A one-dimensional complex A₃B₂ with contact forces

The real line holds three bosons A of mass 9 and charge −1 and two bosons B of mass 1 and charge 2. H = Σpᵢ²/2mᵢ + Σgᵢⱼδ(xᵢ − xⱼ) over ten pairs (ħ = 1), with the charges' products g(AA) = 1, g(AB) = −2 and g(BB) = 4. Is A₃B₂ stable, and where is the bottom E of its spectrum?

Decimal bounds are rounded outwards (lower ones down, upper ones up). Percentages come from the printed bounds.

A pair of reduced mass μ has the cusp exp(−κ|x|), with κ = −μg: κ(AA) = −1 × 9/2 = −9/2, κ(AB) = 2 × 9/10 = 9/5 and κ(BB) = −4 × 1/2 = −2. So AB is bound at −½ × 9/5 × 2 = −9/5.

Hall–Post: the internal kinetic energy is the sum of the pairs' relative ones with weights (mᵢ + mⱼ)/29, and each weight divides that pair's energy. Dropping the AA and BB repulsion leaves E ≥ −6 × (9/5)/(10/29) = −783/25 = −31.3200.

Barta: E is at least the least Hψ/ψ of any positive ψ. The product ψ of the ten cusps cancels every δ, and decays in each gap at the rate a = Σκ of the pairs spanning it. With vᵢ = −∂ᵢ ln ψ/mᵢ, the six orderings up to reflection have
ordering | a | v | Hψ/ψ = −Σ½mv²
AAABB | −27/5, −9/5, 54/5, 17/5 | 3/5, −2/5, −7/5, 37/5, 17/5 | −81/50 − 18/25 − 441/50 − 1369/50 − 289/50 = −1108/25
AABAB | −27/5, −9/5, −28/5, 17/5 | 3/5, −2/5, 19/5, −1, 17/5 | −81/50 − 18/25 − 361/50 − 9/2 − 289/50 = −496/25
AABBA | −27/5, −9/5, −28/5, −27/5 | 3/5, −2/5, 19/5, −1/5, −3/5 | −81/50 − 18/25 − 361/50 − 1/50 − 81/50 = −56/5
ABAAB | −27/5, −28/5, −28/5, 17/5 | 3/5, 1/5, 0, −1, 17/5 | −81/50 − 1/50 − 9/2 − 289/50 = −298/25
ABABA | −27/5, −28/5, −28/5, −27/5 | 3/5, 1/5, 0, −1/5, −3/5 | −81/50 − 1/50 − 1/50 − 81/50 = −82/25
BAAAB | 17/5, −28/5, −28/5, 17/5 | −17/5, 1, 0, −1, 17/5 | −289/50 − 9/2 − 9/2 − 289/50 = −514/25
The least value, in AAABB, proves E ≥ −1108/25 = −44.3200. The rate between AB and A₂B is −28/5, so ψ is not normalizable and is no trial state.

The v need not be a gradient. Squaring ∂ᵢ + mᵢvᵢ proves E ≥ −max Σ½mv² whenever the separation speeds of two neighbours, before and after their exchange, add up to at least −2g: −2 for AA, 4 for AB and −8 for BB. The optimum rounds to this, with v reversed and negated in mirror images.
ordering | v | Σ½mv²
AAABB | 0, 0, −0.55, 4.47, 0.47 | 11.46215
AABAB | −0.04, −1.04, 1.63, 0.61, 2.67 | 11.44175
AABBA | 0.01, −0.95, 2.83, −1.17, 0.77 | 11.41865
ABAAB | −0.93, −0.5, 0.83, −0.17, 2.92 | 11.51035
ABABA | −1.13, −0.22, 0, 0.22, 1.13 | 11.5405
BAAAB | −3.21, 0.36, 0, −0.36, 3.21 | 11.4705
In AAABB, for instance, AA has 2 × 0 = 0, AA has 2 × (−0.55) = −1.1, AB has 5.02 − 1.02 = 4 with AABAB and BB has 2 × (−4) = −8. Hence E ≥ −11.5405.

For an upper bound, let the rate in a gap depend freely on the two groups that it separates: a = 2.8 for A–A₂B₂, 2.9 for B–A₃B, 5.5 for A₂–AB₂, 2.7 for AB–A₂B and 8.2 for B₂–A₃.
ordering | probability | v | Σ½mv² | contacts Σga
AAABB | 0.0511 | −14/45, −0.3, −0.3, 5.3, 2.9 | 19.50 | 2.8 + 5.5 − 16.4 + 11.6 = 3.5
AABAB | 0.1553 | −14/45, −0.3, 2.8, −1/45, 2.9 | 8.968 | 2.8 − 11 − 5.4 − 5.8 = −19.4
AABBA | 0.1608 | −14/45, −0.3, 2.8, −0.1, 14/45 | 5.201 | 2.8 − 11 + 10.8 − 5.6 = −3
ABAAB | 0.3163 | −14/45, 0.1, 0, −1/45, 2.9 | 4.648 | −5.6 − 5.4 + 2.7 − 5.8 = −14.1
ABABA | 0.1638 | −14/45, 0.1, 0, −0.1, 14/45 | 0.8811 | −5.6 − 5.4 − 5.4 − 5.6 = −22
BAAAB | 0.1527 | −2.9, 1/45, 0, −1/45, 2.9 | 8.414 | −5.8 + 2.7 + 2.7 − 5.8 = −6.2
The unrounded entries give E ≤ −6.2009, and sums of 3, 8 and 24 such functions, with identical particles told apart and then symmetrized, give −6.8012, −6.9913 and −7.2154 (5.9 s).

Against E ≤ −7.2154, relative gaps are 334% for Hall–Post, 514% for Barta and 59% for the unrounded v, whose bound is −11.4692 (20 ms). Dropping the AA repulsion lowers that to −13.685. Dropping the BB repulsion lowers that to −16.246.

The same bound on the fragments gives thresholds of at least −7.9132 for B + A₃B, at least −6.7201 for A + A₂B₂, at least −6.6090 for AB + A₂B, at least −2.5792 for A₂ + AB₂ and 0 for B₂ + A₃. The upper bound is not below the value for B + A₃B, so stability is left open.